Smearing bounds for a quantum plasma of two species

Point charges Z fill space on a rigid background of charge density −3/(4πr_s³), with Coulomb forces, in Hartree units. We bound the ground-state energy per particle, ε, at r_s = 0.04, 0.15, 3 and 10.

Species | Fixed share | Z | Mass | Statistics
A | 0.2 | 1 | 1 | Fermi, one flavour
B | 0.8 | 4 | 5 | Fermi, one flavour

Bounds are rounded outwards (lower ones down, upper ones up) unless marked ≈ or "about", and each species' trial energy is rounded up. Gaps come from the printed numbers.

Following Lieb and Narnhofer, smear each charge over a radius R, with a share Q(y) of it within yR. By Newton's theorem that lowers the repulsion, and with the self-energies Z²α/R added the electrostatic energy is positive. Here α = (1 + ∫₀¹Q²/y² dy)/2. The background costs ZβR²/(2r_s³) more, with β = ∫₀¹y² dQ. The best R = r_s∛(Zα/β) bounds the potential energy by −cZ^(5/3)/r_s, where c = (3/2)∛(α²β).

(a) The density ∝ y(1 − y³) has Q = (7/3)y⁴ − (4/3)y⁷, so Q²/y² = (49/9)y⁶ − (56/9)y⁹ + (16/9)y¹². Then 2α = 1 + 7/9 − 28/45 + 16/117 = 84/65, and β = 14/9 − 28/27 = 14/27. So ∛(α/β) = 1.076 and c ≤ 0.9007.

(b) The density ∝ (1 + 3y³)(1 − y²) has Q = (40/31)y³ − (24/31)y⁵ + (60/31)y⁶ − (45/31)y⁸, so Q²/y² = (1600/961)y⁴ − (1920/961)y⁶ + (4800/961)y⁷ + (576/961)y⁸ − (6480/961)y⁹ + (3600/961)y¹⁰ + (2160/961)y¹¹ − (5400/961)y¹² + (2025/961)y¹⁴. Then 2α = 1 + 320/961 − 1920/6727 + 600/961 + 64/961 − 648/961 + 3600/10571 + 180/961 − 5400/12493 + 135/961 = 1250852/961961, and β = 24/31 − 120/217 + 45/31 − 36/31 = 111/217. So ∛(α/β) = 1.083 and c ≤ 0.9004.

(c) The density ∝ (1 + 4y)(1 − y)² has Q = (10/3)y³ + 5y⁴ − 14y⁵ + (20/3)y⁶, so Q²/y² = (100/9)y⁴ + (100/3)y⁵ − (205/3)y⁶ − (860/9)y⁷ + (788/3)y⁸ − (560/3)y⁹ + (400/9)y¹⁰. Then 2α = 1 + 20/9 + 50/9 − 205/21 − 215/18 + 788/27 − 56/3 + 400/99 = 6779/4158, and β = 2 + 10/3 − 10 + 5 = 1/3. So ∛(α/β) = 1.347 and c ≤ 0.9076.

The uniform ball has α = β = 3/5 and c = 9/10, the best of these. Here ⟨Z^(5/3)⟩ = 0.2 + 0.8 × 10.0794 = 8.26352, which one radius for all would raise to ∛(⟨Z²⟩²⟨Z⟩) = ∛(13² × 3.4) = 8.31359. Ideal Fermi seas bound the kinetic energy by (0.2 × 0.265296 + 0.8 × 0.133701)/r_s² ≈ 0.160020/r_s². From above, fermions take the best of a Fermi sea and a polarized determinant of Gaussians on a bcc lattice. The species are either mixed but independent, or apart in neutral domains, and the table has each one's energy per particle.

r_s | 0.04 | 0.15 | 3 | 10
ε ≥, uniform balls of one radius | −87.1 | −42.77 | −2.477 | −0.7467
ε ≥, (a) | −86.1 | −42.51 | −2.464 | −0.7427
ε ≥, (b) | −86.0 | −42.50 | −2.463 | −0.7425
ε ≥, (c) | −87.5 | −42.89 | −2.483 | −0.7484
ε ≥, uniform balls with R ∝ ∛Z | −86.0 | −42.47 | −2.462 | −0.7422
A mixed | 160.2 (sea) | 10.30 (sea) | −0.046 (crystal) | −0.0233 (crystal)
B mixed | −58.9 (sea) | −36.61 (crystal) | −2.699 (crystal) | −0.8437 (crystal)
ε ≤, mixed | −15.0 | −27.22 | −2.168 | −0.6796
A apart | 1081.9 (sea) | 74.11 (sea) | 0.003 (sea) | −0.0425 (crystal)
B apart | −58.4 (sea) | −37.12 (crystal) | −2.751 (crystal) | −0.8605 (crystal)
ε ≤, apart | 169.7 | −14.87 | −2.200 | −0.6969
best gap/(0.9⟨Z^(5/3)⟩/r_s) | 38% | 31% | 11% | 6.1%

With each species in its own neutral domain, the kinetic bound becomes about 0.462172/r_s², so ε ≥ 102.9 at r_s = 0.04. That exceeds the upper bound, so there they don't separate in that way.